A few dressed operators in place of all of T1 and T2: 10 electrons in 8 orbitals of the triplet C=C([N])O with its C1–C2 bond stretched to 2.60 Å

The triplet C₂H₃NO (SMILES C=C([N])O, with its heavy atoms numbered from the left), with its C1–C2 bond stretched from 1.40 to 2.60 Å. It lies in the xy plane. Bond lengths in Å: C2–N 1.27. We keep 10 electrons in 8 atom-centred combinations of ROHF/6-31G orbitals of the triplet, and freeze the other 20. They are 1 = sp(O), 2 = sp(N), 3 = sp(C2), 4 = p(N), 5 = pz(C2), 6 = pz(N), 7 = sp(C1), 8 = pz(C1).

H = Σ h_pq E_pq + ½ Σ (pq|rs)(E_pq E_rs − δ_qr E_ps), where E_pq = a_p†a_q + b_p†b_q, and a and b annihilate up and down electrons. Our bounds are for this finite model, defined by these rounded integrals, with h_pq = h_qp, (pq|rs) = (qp|rs) = (rs|pq) and all others zero. Repulsion integrals under 2 were replaced by their mean field. All energies are in millihartree.
h11 = −3359, h22 = −3899, h33 = −3392, h44 = −3764, h55 = −3272, h66 = −3749, h77 = −2460, h88 = −2192, h12 = −17, h13 = −27, h14 = 18, h17 = 3, h23 = 36, h24 = −10, h34 = 83, h37 = −59, h47 = 6, h56 = −101, h58 = −5, h68 = 4
(11|11) = 904, (11|22) = 181, (11|33) = 294, (11|44) = 208, (11|55) = 334, (11|66) = 207, (11|77) = 172, (11|88) = 154, (22|22) = 769, (22|33) = 292, (22|44) = 655, (22|55) = 299, (22|66) = 655, (22|77) = 157, (22|88) = 142, (33|33) = 695, (33|44) = 339, (33|55) = 568, (33|66) = 330, (33|77) = 282, (33|88) = 229, (44|44) = 724, (44|55) = 344, (44|66) = 645, (44|77) = 169, (44|88) = 151, (55|55) = 620, (55|66) = 347, (55|77) = 227, (55|88) = 194, (66|66) = 714, (66|77) = 166, (66|88) = 149, (77|77) = 626, (77|88) = 518, (88|88) = 565
(13|13) = 2, (15|15) = 8, (23|23) = 2, (24|24) = 102, (25|25) = 3, (26|26) = 103, (34|34) = 5, (35|35) = 51, (36|36) = 3, (37|37) = 4, (45|45) = 2, (46|46) = 37, (56|56) = 5, (78|78) = 46
(11|12) = 3, (11|13) = −9, (11|14) = 2, (11|17) = 2, (11|23) = 3, (11|24) = 7, (11|34) = 6, (11|56) = −19, (22|12) = −5, (22|23) = −3, (22|24) = −9, (22|34) = 17, (22|37) = −3, (22|47) = −5, (22|56) = −13, (22|58) = −2, (33|12) = 5, (33|13) = −5, (33|23) = −3, (33|24) = −7, (33|34) = 11, (33|37) = −6, (33|56) = −9, (33|58) = −2, (44|13) = 2, (44|23) = −4, (44|24) = 15, (44|34) = 10, (44|37) = −4, (44|47) = −6, (44|56) = −8, (44|58) = −2, (55|12) = 5, (55|34) = 7, (55|37) = −9, (55|56) = −7, (55|58) = −5, (66|23) = −6, (66|24) = 3, (66|34) = 10, (66|37) = −4, (66|47) = −5, (66|56) = −8, (66|58) = −2, (77|13) = −3, (77|24) = −10, (77|34) = 2, (77|37) = −2, (77|47) = −2, (88|13) = −2, (88|24) = −8, (88|37) = −6, (88|58) = −2
(15|16) = −3, (15|25) = 2, (15|26) = −2, (15|35) = −5, (15|45) = 2, (16|26) = 2, (23|24) = 8, (24|34) = −6, (25|26) = −8, (25|35) = −4, (25|45) = 2, (26|35) = 5, (26|36) = −9, (26|45) = −3, (26|46) = 7, (34|56) = −3, (35|36) = −3, (35|45) = −4, (35|46) = −3, (35|57) = −2, (35|78) = 5

Can we bound the energy E of the lowest triplet to within 3 with a few well-chosen sums of cubic operators? The variational 2-RDM (two-electron reduced density matrix) lower bound, or bootstrap, is a semidefinite program. Its unknowns are the one- and two-body moments (expectation values), and it minimizes ⟨H⟩ under conditions that the true state meets. The moments that it finds, the minimizer, need not be those of any state. They can be taken real, and averaged over spin rotations and the changes of orbitals' signs that leave H unchanged. For an open shell, averaging over rotations makes the program smaller but the bound weaker. We start with the sum rules ⟨N⟩ = 10, ⟨E_pq N⟩ = 10⟨E_pq⟩ and ⟨S²⟩ = 2, and with ⟨O†O⟩ ≥ 0 for every O that removes two electrons (the P condition), adds two (Q) or moves one (G). The three-index conditions T1 and T2 are large, so we impose them only on a few chosen operators, such as eigenvectors of their matrices at the current minimizer. Each can give a separate inequality, or a row of a small matrix, which covers their combinations too. At each step we try further conditions, shortlist them by their results, and from that list keep the cheapest that meets the target, or else the cheapest that gains at least nine tenths as much as the best.

For orbital 1, say, α1 = a1†a1, β1 = b1†b1, α1′ = 1 − α1, n1 = E11, m1 = 2 − n1, q1 = n1 − 1, S1 is its spin, and z1 and s1 project on zero and single occupation. A configuration lists the number of electrons in each orbital. The upper bound comes from a truncated configuration-interaction (CI) trial state, here CISD (up to two electrons moved from 22111111), at −19908.34. Its main configurations, with their weights rounded down, are 22111111 44.7%, 22110211 15.0%, 22200211 9.5%, 22201111 8.7%, 22112011 6.4%, 22021111 6.2%. We build several such states with the help of full CI, which is affordable here, and pick one with a small error. Full CI also guides the search, by showing how much is left to gain. Numbers are computed in floating point unless they are called proved. Proved bounds are rounded outwards. Unproved energies and gains can be off by 1 in their last digit, as we round them so that they add up. Working uses the printed numbers, an expectation value given without working uses the unrounded moments, and a 0 may be a small number rounded.

Step 1. P, Q and G give −19923.92, which leaves a gap of 15.58. We show a few of the moments, rounded, in units of 10⁻³. We mostly pick ones that differ a lot from the trial state's, or that a test below depends on.
moment | meaning | trial state | minimizer
q3q7 | excess electrons in sp(C2) times excess electrons in sp(C1) | −33 | −42
S3·S7 | spin correlation of sp(C2) and sp(C1) | −85 | −227
S4·S7 | spin correlation of p(N) and sp(C1) | 73 | 127
S4·S8 | spin correlation of p(N) and pz(C1) | 48 | 111
S5·S8 | spin correlation of pz(C2) and pz(C1) | −11 | 38
E73 | an electron from sp(C2) to sp(C1) | 236 | 313
E42² | a pair from sp(N) to p(N) | −16 | −52
Against the trial state, the minimizer changes the terms of H that move no electrons by −7.8. Among the others, it saves most on moving an electron from sp(C2) to sp(C1) (−14.0).

Erdahl's T1 condition is ⟨O†O + OO†⟩ ≥ 0 for any sum O of products of three annihilators. The three-body terms cancel. T2 is like T1, but for products of a creator followed by two annihilators.
We count one eigenvector for each spin multiplet, and mark the quartets with a star. T1's lowest eigenvalues are −30, −27, −25, −21, −21*, −17, −16, −16, −13, −13, −12, −11. T2's lowest eigenvalues are −46, −36, −36, −34*, −33, −30, −30, −29, −29, −28, −28, −28. The lowest eigenvector of T2 begins 0.45 a4†a8b4 + 0.39 a3†a8b3 + 0.31 a8†b8a8 + 0.28 a7†a8b7 − 0.24 a4†b8a4. These terms carry 59% of its weight, and on their own give ⟨O†O + OO†⟩ = 6, so the small terms are what makes it negative.

To find the numbered tests, we scan thousands of simple three-index inequalities at the minimizer, and pick a few that it breaks, favouring short ones with a large estimated gain.

(1) This tests a diagonal element of T1 on sp(C2), p(N) and sp(C1), with u = a3a4a7, writing (u,v) for ⟨u†v + vu†⟩.
(u,u) = ⟨α3α4α7 + α3′α4′α7′⟩ = ⟨¼ + ¼ q3q4 + ¼ q3q7 + ¼ q4q7 + ⅓ S3·S4 + ⅓ S3·S7 + ⅓ S4·S7⟩ = 250 + ¼(−267) + ¼(−42) + ¼(−15) + ⅓(−465) + ⅓(−227) + ⅓(127) ≈ −19.3, which is impossible. The trial state gives 4.7. Mixing in 19.3/24 ≈ 80% of the trial state would repair it, so alone it can close at most that much of the gap.

T2′ extends T2 by letting each of its two squares add its own single annihilators, on any of the same orbitals, to O. Three sets in braces give the orbitals for each of O's three factors. Eigenvectors halfway to the trial state are taken at the mean of its moments and the minimizer's.
A condition's cost is its number of Lagrange multipliers: one for an equation or inequality, and r(r + 1)/2 for each spin block with r rows, which makes 6304 for P, Q and G. Its gain is the rise in the bound when we add it and solve again.
To search for good orbitals for a type of condition, we estimate the gains of many choices, solve with up to three of the most promising, and list the best. Other candidates may just take the orbitals of a numbered test. In all we solve with 12 conditions, and list 11.
condition | cost | gain
(1) alone | 1 | 0.99
10 lowest T1 eigenvectors as separate inequalities | 10 | 2.58
10 lowest T2 eigenvectors as separate inequalities | 10 | 2.24
T1 on {3}{3,7}{4,7} | 16 | 1.57
20 lowest T1 eigenvectors as separate inequalities | 20 | 3.04
10 lowest T1 eigenvectors as one matrix | 46 | 3.31
10 lowest T1 eigenvectors halfway to the trial state as one matrix | 46 | 4.19
10 lowest T2 eigenvectors as one matrix | 46 | 2.99
10 lowest T2 eigenvectors halfway to the trial state as one matrix | 46 | 4.12
20 lowest T2 eigenvectors as one matrix | 159 | 3.72
T2′ on the commutators [H, a_p] | 300 | 0.30
We keep the 10 lowest T1 eigenvectors halfway to the trial state as one matrix, and the gap falls to 11.39.

Step 2. The unit is now 10⁻⁴.
moment | meaning | trial state | minimizer
S3·S7 | spin correlation of sp(C2) and sp(C1) | −849 | −1598
S4·S7 | spin correlation of p(N) and sp(C1) | 726 | 1235
E73 | an electron from sp(C2) to sp(C1) | 2360 | 2792
E74n7 | an electron from p(N) to sp(C1), times electrons in sp(C1) | −633 | −524
E34E73 | electrons from p(N) to sp(C2) and from sp(C2) to sp(C1) | −2011 | −2353

T1's lowest eigenvalues are −191, −161, −137, −128, −105, −90, −88, −72, −61, −52, −52, −44. T2's lowest eigenvalues are −304, −283, −229, −212, −201, −182, −171, −161, −149, −139, −134, −134. The lowest eigenvector of T2 begins 0.28 a4†a7b4 − 0.26 a3†a7b4 − 0.26 a4†a7b3 + 0.22 a7†b7a7 + 0.20 a3†a7b3. These terms carry 30% of its weight, and on their own give ⟨O†O + OO†⟩ = 311.

(2) This tests the amplitude for moving an electron from p(N) to sp(C1) with the T1 operators u = a3a7b7 and v = a3a4b7.
(u,u) = ⟨α3α7β7 + α3′α7′β7′⟩ = ⟨½ − ½ s7 + ½ q3q7⟩ = 5000 − ½(9476) + ½(−384) = 70
(v,v) = ⟨α3α4β7 + α3′α4′β7′⟩ = ⟨¼ + ¼ q3q4 + ¼ q3q7 + ¼ q4q7 + ⅓ S3·S4 − ⅓ S3·S7 − ⅓ S4·S7⟩ = 2500 + ¼(−2774) + ¼(−384) + ¼(−137) + ⅓(−4604) − ⅓(−1598) − ⅓(1235) ≈ 263
(u,v) = ⟨−a7†a4 + a7†a4α3 + a7†a4β7⟩ = ⟨−⅓ E74 + ½ E74n7 + ⅙ E74q3 − ⅙ E34E73⟩ = −⅓(361) + ½(−524) + ⅙(1022) − ⅙(−2353) ≈ 180
For O = 2u − v, (O,O) = 4(70) + 263 − 4(180) = −177, which is impossible. The trial state gives 105. So alone it can close at most 177/282 ≈ 63% of the gap.

We solve with 11 conditions, and list 10.
condition | cost | gain
lowest T2 eigenvector | 1 | 0.23
(2) alone | 1 | 0.13
10 lowest T1 eigenvectors as separate inequalities | 10 | 0.66
10 lowest T2 eigenvectors as separate inequalities | 10 | 0.51
10 lowest T2 eigenvectors halfway to the trial state as one matrix | 46 | 1.14
10 lowest T1 eigenvectors as one matrix | 55 | 1.03
10 lowest T1 eigenvectors halfway to the trial state as one matrix | 55 | 1.32
10 lowest T2 eigenvectors as one matrix | 55 | 0.70
10 lowest T1 eigenvectors in one matrix with those kept | 191 | 1.46
T1 on {5,7}{3,4,7}{4,6,7} | 345 | 0.52
We keep the 10 lowest T1 eigenvectors halfway to the trial state as one matrix, and the gap falls to 10.07.

Step 3.
moment | meaning | trial state | minimizer
z2 | sp(N) empty | 12 | 69
S2·S8 | spin correlation of sp(N) and pz(C1) | −1 | 27
S3·S7 | spin correlation of sp(C2) and sp(C1) | −849 | −1381
S4·S7 | spin correlation of p(N) and sp(C1) | 726 | 1043
E73 | an electron from sp(C2) to sp(C1) | 2360 | 2698

T1's lowest eigenvalues are −128, −104, −82, −65, −59, −58, −55, −47, −43, −35, −34, −33. T2's lowest eigenvalues are −186, −174, −160, −134, −132, −115, −105, −103, −103, −100, −96, −95. The lowest eigenvector of T2 begins 0.27 a6†a8b6 + 0.26 a4†a7b6 − 0.26 b8†b6b5 + 0.18 b6†b8b6 + 0.18 a5†a8b5. These terms carry 27% of its weight, and on their own give ⟨O†O + OO†⟩ = 373.

(3) This tests the spins and occupations of sp(N) and pz(C1) with the T2′ operators u = a2E28, v = m2a8 and w = E38a2.
(u,u) = ⟨m2 − z2 − 2 S2·S8⟩ = 149 − 69 − 2(27) = 26
(v,v) = ⟨m2 + 2 z2⟩ = 149 + 2(69) = 287
(w,w) = ⟨½ − ½ q3 + ½ q8 + ½ m2q3 − ½ m2q8 − ½ q3q8 − 2 S3·S8⟩ = 5000 − ½(1110) + ½(−12) + ½(45) − ½(3) − ½(5) − 2(−468) = 5393.5
(u,v) = ⟨½ m2 + z2⟩ = ½(149) + 69 = 143.5
(u,w) = ⟨½ E32m2 + E82E38⟩ = ½(5) + 278 = 280.5
(v,w) = ⟨−½ E32m2 + ½ E82E38⟩ = −½(5) + ½(278) = 136.5
For O = 17u − 8v − w, (O,O) = 289(26) + 64(287) + 5393.5 − 272(143.5) − 34(280.5) + 16(136.5) = −15109.5, which is impossible. The trial state gives 3262. So alone it can close at most 15109.5/18371.5 ≈ 82% of the gap.

We solve with 11 conditions, and list 10.
condition | cost | gain
lowest T1 eigenvector | 1 | 0.04
lowest T2 eigenvector | 1 | 0.07
(3) alone | 1 | 0.04
10 lowest T1 eigenvectors as separate inequalities | 10 | 0.34
10 lowest T2 eigenvectors as separate inequalities | 10 | 0.18
20 lowest T2 eigenvectors as separate inequalities | 20 | 0.46
10 lowest T1 eigenvectors as one matrix | 55 | 0.52
10 lowest T2 eigenvectors as one matrix | 55 | 0.22
T2 on {3,4,6}†{6}{3,5,6,8} | 276 | 0.27
10 lowest T1 eigenvectors in one matrix with those kept | 436 | 1.28
We keep the 10 lowest T1 eigenvectors in one matrix with those kept, and the gap falls to 8.79.

Step 4.
moment | meaning | trial state | minimizer
z2 | sp(N) empty | 12 | 68
S2·S8 | spin correlation of sp(N) and pz(C1) | −1 | 28
S3·S7 | spin correlation of sp(C2) and sp(C1) | −849 | −1137
S3·S8 | spin correlation of sp(C2) and pz(C1) | −354 | −510
E42² | a pair from sp(N) to p(N) | −158 | −584
Against the trial state, the minimizer changes the terms of H that move no electrons by −3.5. Among the others, it saves most on moving a pair from sp(N) to p(N) (−4.3), then an electron from sp(C2) to sp(C1) (−3.2), then a pair from sp(N) to pz(N) (−2.0).

T1's lowest eigenvalues are −41, −40, −32, −31, −27, −26, −25, −22, −22, −19, −17, −15. T2's lowest eigenvalues are −95, −83, −77, −73, −65, −62, −61, −60, −58, −53, −52, −52. The lowest eigenvector of T2 begins 0.39 a6†a8b6 + 0.33 a5†a8b5 + 0.23 b6†b8b6 + 0.23 a4†a8b4 + 0.22 a3†a8b3. These terms carry 42% of its weight, and on their own give ⟨O†O + OO†⟩ = 313.

(4) This tests the spins and occupations of sp(N) and pz(C1) with the T2′ operators u = b2†a2b8, v = α2′a8 and w = β2′a8.
(u,u) = ⟨α2β2′β8 + α2′β2β8′⟩ = ⟨½ m2 − z2 − ⅔ S2·S8⟩ = ½(148) − 68 − ⅔(28) ≈ −12.7, which is already impossible
(v,v) = ⟨α2′α8 + α2′α8′⟩ = ⟨½ m2⟩ = ½(148) = 74
(w,w) = ⟨β2′α8 + β2′α8′⟩ = ⟨½ m2⟩ = ½(148) = 74
(u,v) = ⟨−a2†b8†b2a8⟩ = ⟨⅔ S2·S8⟩ = ⅔(28) ≈ 18.7
(u,w) = ⟨a2†b8†b2a8⟩ = ⟨−⅔ S2·S8⟩ = −⅔(28) ≈ −18.7
(v,w) = ⟨α2′β2′⟩ = ⟨z2⟩ = 68
For O = 2u − v + w, (O,O) = 4(−12.7) + 74 + 74 − 4(18.7) + 4(−18.7) − 2(68) ≈ −188, which is impossible. The trial state gives 31.

We solve with 11 conditions, and list 10.
condition | cost | gain
lowest T1 eigenvector | 1 | 0.10
lowest T2 eigenvector | 1 | 0.10
(4) with any coefficients | 6 | 0.04
10 lowest T1 eigenvectors as separate inequalities | 10 | 0.18
10 lowest T2 eigenvectors as separate inequalities | 10 | 0.41
10 lowest T2 eigenvectors halfway to the trial state as one matrix | 46 | 0.79
10 lowest T1 eigenvectors as one matrix | 55 | 0.38
10 lowest T2 eigenvectors as one matrix | 55 | 0.62
T2 on {5,6}†{3,4}{5,6} | 172 | 0.16
10 lowest T1 eigenvectors in one matrix with those kept | 781 | 0.72
We keep the 10 lowest T2 eigenvectors halfway to the trial state as one matrix, and the gap falls to 8.00.

Step 5.
moment | meaning | trial state | minimizer
q6q8 | excess electrons in pz(N) times excess electrons in pz(C1) | −8 | −18
S3·S7 | spin correlation of sp(C2) and sp(C1) | −849 | −1071
S4·S8 | spin correlation of p(N) and pz(C1) | 484 | 622
E42² | a pair from sp(N) to p(N) | −158 | −563
E65q8 | an electron from pz(C2) to pz(N), times excess electrons in pz(C1) | −5 | −54

T1's lowest eigenvalues are −35, −31, −31, −29, −26, −23, −22, −21, −17, −16, −15, −14. T2's lowest eigenvalues are −70, −69, −67, −63, −60, −59, −52, −52, −49, −49, −45, −44.

(5) This tests the amplitude for moving an electron from pz(C2) to pz(N) with the T1 operators u = a5a8b8 and v = a6a8b8.
(u,u) = ⟨α5α8β8 + α5′α8′β8′⟩ = ⟨½ − ½ s8 + ½ q5q8⟩ = 5000 − ½(9953) + ½(−15) = 16
(v,v) = ⟨α6α8β8 + α6′α8′β8′⟩ = ⟨½ − ½ s8 + ½ q6q8⟩ = 5000 − ½(9953) + ½(−18) = 14.5
(u,v) = ⟨−a6†a5 + a6†a5α8 + a6†a5β8⟩ = ⟨½ E65q8⟩ = ½(−54) = −27
For O = u + v, (O,O) = 16 + 14.5 + 2(−27) = −23.5, which is impossible. The trial state gives 4.2.

We solve with 11 conditions, and list 10.
condition | cost | gain
(5) with any coefficients | 3 | 0.02
10 lowest T1 eigenvectors as separate inequalities | 10 | 0.20
10 lowest T2 eigenvectors as separate inequalities | 10 | 0.43
20 lowest T2 eigenvectors as separate inequalities | 20 | 0.48
9 lowest T1 eigenvectors halfway to the trial state as one matrix | 45 | 0.29
10 lowest T1 eigenvectors as one matrix | 55 | 0.26
10 lowest T2 eigenvectors as one matrix | 55 | 0.54
T2 on {2,7}†{2}{5,6,8} | 99 | 0.02
10 lowest T2 eigenvectors in one matrix with those kept | 191 | 0.65
10 lowest T1 eigenvectors in one matrix with those kept | 781 | 0.47
We keep the 10 lowest T2 eigenvectors in one matrix with those kept, and the gap falls to 7.35.

Step 6.
moment | meaning | trial state | minimizer
S3·S7 | spin correlation of sp(C2) and sp(C1) | −849 | −1121
S3·S8 | spin correlation of sp(C2) and pz(C1) | −354 | −511
S4·S7 | spin correlation of p(N) and sp(C1) | 726 | 901
E73 | an electron from sp(C2) to sp(C1) | 2360 | 2522
E42² | a pair from sp(N) to p(N) | −158 | −485

T1's lowest eigenvalues are −30, −27, −24, −24, −20, −19, −14, −13, −12, −11, −10, −8.1. T2's lowest eigenvalues are −50, −45, −43, −42, −41, −40, −39, −38, −37, −36, −33, −32. The lowest eigenvector of T2 begins 0.30 b8†b6b5 − 0.27 a6†b7a4 + 0.21 a5†b7a3 − 0.19 b6†b6b5 + 0.18 a6†b5a5. These terms carry 28% of its weight, and on their own give ⟨O†O + OO†⟩ = 535.

We solve with 10 conditions, and list 9.
condition | cost | gain
10 lowest T1 eigenvectors as separate inequalities | 10 | 0.14
10 lowest T2 eigenvectors as separate inequalities | 10 | 0.19
10 lowest T1 eigenvectors as one matrix | 55 | 0.15
10 lowest T2 eigenvectors as one matrix | 55 | 0.25
T2 on {5,6}†{3,4,7}{3,4,7} | 192 | 0.03
20 lowest T1 eigenvectors as one matrix | 210 | 0.26
20 lowest T2 eigenvectors as one matrix | 210 | 0.38
10 lowest T2 eigenvectors in one matrix with those kept | 436 | 0.43
10 lowest T1 eigenvectors in one matrix with those kept | 781 | 0.28
We keep the 10 lowest T2 eigenvectors in one matrix with those kept, and the gap falls to 6.92.

We stop here, at our limit of six steps.

These six additions cost 1210, and fall short of the target. Leaving out each addition in turn would lose 0.00, 0.00, 1.14, 0.00, 0.00 and 0.43. For comparison, P, Q and G would leave 7.52 with all of T1 at a cost of 15792, or 3.64 with all of T2′ at a cost of 164856.

For the member of the multiplet with Sz = S, which S₊ annihilates, instead of the average over rotations, P, Q and G alone would cost 18200 and leave an energy gap of 9.24.

For the conditions that we kept, the Lagrange multipliers write H as a constant plus terms with nonnegative expectation values (a sum-of-squares certificate, too long to print). Rounding them and the trial state, checking in exact arithmetic and rounding the result outwards proves −19915.27 ≤ E ≤ −19908.34.
Evaluating the certificate in the trial state shows where the remaining gap is, rounded so as to add up: 0.22 in P, 2.00 in Q, 2.61 in G, 0.90 in step 3's addition and 1.19 in step 6's addition. The other conditions have under 0.01 each. Full CI gives −19910.49, so 2.15 of the gap is the trial state's own error.